Three quarks of masses 3/2, 8 and 8 with a Coulomb strength of 0.6

In the 3D continuum (ħ = 1), with no exchange symmetry imposed, H = p₁²/3 + p₂²/16 + p₃²/16 + Σ (rᵢⱼ − 0.6/rᵢⱼ). Bound the lowest energy E at zero total momentum.

Final and intermediate bounds are rounded outwards (lower ones down, upper ones up), with their coefficients rounded in the safe direction. Gaps come from the printed numbers.

1. Sharing the kinetic energy. Each of these momenta is conjugate to its pair's separation, and is squared using p₁ + p₂ + p₃ = 0:
k₁₂ = 0.8p₁ − p₂/5, k₁₂² = 0.8p₁² + p₂²/5 − 0.16p₃²
k₁₃ = 0.8p₁ − p₃/5, k₁₃² = 0.8p₁² − 0.16p₂² + p₃²/5
k₂₃ = p₂/2 − p₃/2, k₂₃² = −p₁²/4 + p₂²/2 + p₃²/2
The kinetic energy is at least 0.225k₁₂² + 0.225k₁₃² + 0.107k₂₃², term by term:
p₁²: 0.8·0.225 + 0.8·0.225 − (1/4)·0.107 ≤ 1/3
p₂²: 0.2·0.225 − 0.16·0.225 + (1/2)·0.107 = 1/16
p₃²: −0.16·0.225 + 0.2·0.225 + (1/2)·0.107 = 1/16

2. The pairs. H is at least the sum of three pair Hamiltonians, each its ak² plus its potential. If φu > 0 and Q = r(h − ε)(φu)/φ ≥ 0, then h ≥ ε, by Barta's inequality. The polynomial u is the series solution of Q = 0, cut off and rounded down.
As 0.225 ≥ 1/4.45, pairs 12 and 13 are each at least h/4.45, with h = −∇² − 2.67/r + 4.45r.
ε = 1.67, φ = exp(−3.3r): Q = −ru″ − (2 − 6.6r)u′ + (3.93 − 12.56r + 4.45r²)u.
Then u = 1 + 1.96r + 1.34r² gives Q ≥ 0.01 + 0.0388r + 2.786r² − 8.109r³ + 5.963r⁴ ≥ 0, as 8.109² ≤ 4·2.786·5.963.
As 0.107 ≥ 1/9.35, pair 23 is at least h/9.35, with h = −∇² − 5.61/r + 9.35r.
ε = −3.65, φ = exp(−5r): Q = −ru″ − (2 − 10r)u′ + (4.39 − 21.35r + 9.35r²)u.
Then u = 1 + 2.195r + 1.706r² gives Q ≥ 0.00005r + 4.0960r² − 15.900r³ + 15.951r⁴ ≥ 0, as 15.900² ≤ 4·4.0960·15.951.
So E ≥ 1.67/4.45 + 1.67/4.45 − 3.65/9.35 ≥ 0.360.

3. A Gaussian. Take ψ = exp(−(r₁₂² + r₁₃² + 4r₂₃²)/2), and read its coefficients as conductances, with Laplacian
L = [2, −1, −1; −1, 5, −4; −1, −4, 5].
With node 3 grounded, its inverse is [5, 1; 1, 2]/9.
The resistances Rᵢⱼ are 5 (12), 5 (13) and 2 (23), over 9. Each component of rᵢⱼ has the variance Rᵢⱼ/2, so ⟨r⟩ = 2√(R/π) and ⟨1/r⟩ = 2/√(πR), while ⟨pᵢ²⟩ = 3Lᵢᵢ/2. The kinetic energy is (3/4)(2/(3/2) + 5/8 + 5/8) = 31/16, Σ⟨1/r⟩ = 2√(9/π)·(1/√5 + 1/√5 + 1/√2) ≥ 5.4214, and Σ⟨r⟩ = 2(√5 + √5 + √2)/√(9π) ≤ 2.2141.

4. The upper bound. Stretching that state by t gives ⟨H⟩ ≤ 31/(16t²) + 2.2141t − 3.2528/t. At t = 0.82, E ≤ 0.731.

Result: 0.360 ≤ E ≤ 0.731. The gap is 12.9% of the trial state's kinetic energy, (31/16)/0.82² ≈ 2.88. Exact pair levels, which guided each ε, would give 0.459, and a basis of Gaussians gives 0.525 (both uncertified).

Second case. With no exchange symmetry imposed, H = p₁²/3 + p₂²/16 + p₃²/16 + Σ (rᵢⱼ − 1/rᵢⱼ).

1. Sharing the kinetic energy.
k₁₂ = 5p₁/6 − p₂/6, k₁₂² = 5p₁²/6 + p₂²/6 − 5p₃²/36
k₁₃ = 5p₁/6 − p₃/6, k₁₃² = 5p₁²/6 − 5p₂²/36 + p₃²/6
k₂₃ = p₂/2 − p₃/2, k₂₃² = −p₁²/4 + p₂²/2 + p₃²/2
The kinetic energy is at least 0.216k₁₂² + 0.216k₁₃² + 0.113k₂₃², term by term:
p₁²: (5/6)·0.216 + (5/6)·0.216 − (1/4)·0.113 ≤ 1/3
p₂²: (1/6)·0.216 − (5/36)·0.216 + (1/2)·0.113 = 1/16
p₃²: −(5/36)·0.216 + (1/6)·0.216 + (1/2)·0.113 = 1/16

2. The pairs.
As 0.216 ≥ 1/4.63, pairs 12 and 13 are each at least h/4.63, with h = −∇² − 4.63/r + 4.63r.
ε = −2.78, φ = exp(−4r): Q = −ru″ − (2 − 8r)u′ + (3.37 − 13.22r + 4.63r²)u.
Then u = 1 + 1.685r + 0.9897r² gives Q ≥ 0.00025r + 1.5247r² − 5.2823r³ + 4.5823r⁴ ≥ 0, as 5.2823² ≤ 4·1.5247·4.5823.
As 0.113 ≥ 1/8.85, pair 23 is at least h/8.85, with h = −∇² − 8.85/r + 8.85r.
ε = −16.92, φ = exp(−5.5r): Q = −ru″ − (2 − 11r)u′ + (2.15 − 13.33r + 8.85r²)u.
Then u = 1 + 1.075r gives Q ≥ 0.80625r − 5.4798r² + 9.5137r³ ≥ 0, as 5.4798² ≤ 4·0.80625·9.5137.
So E ≥ −2.78/4.63 − 2.78/4.63 − 16.92/8.85 ≥ −3.113.

3. A Gaussian. Take ψ = exp(−(r₁₂² + r₁₃² + 5r₂₃²)/2), and read its coefficients as conductances, with Laplacian
L = [2, −1, −1; −1, 6, −5; −1, −5, 6].
With node 3 grounded, its inverse is [6, 1; 1, 2]/11.
The resistances Rᵢⱼ are 6 (12), 6 (13) and 2 (23), over 11. The kinetic energy is (3/4)(2/(3/2) + 6/8 + 6/8) = 17/8, Σ⟨1/r⟩ = 2√(11/π)·(1/√6 + 1/√6 + 1/√2) ≥ 5.7019, and Σ⟨r⟩ = 2(√6 + √6 + √2)/√(11π) ≤ 2.1479.

4. The upper bound. Stretching that state by t gives ⟨H⟩ ≤ 17/(8t²) + 2.1479t − 5.7019/t. At t = 0.64, E ≤ −2.346.

Result: −3.113 ≤ E ≤ −2.346. The gap is 14.8% of the trial state's kinetic energy, (17/8)/0.64² ≈ 5.19. Exact pair levels would give −3.054, and a basis of Gaussians gives −2.890 (both uncertified).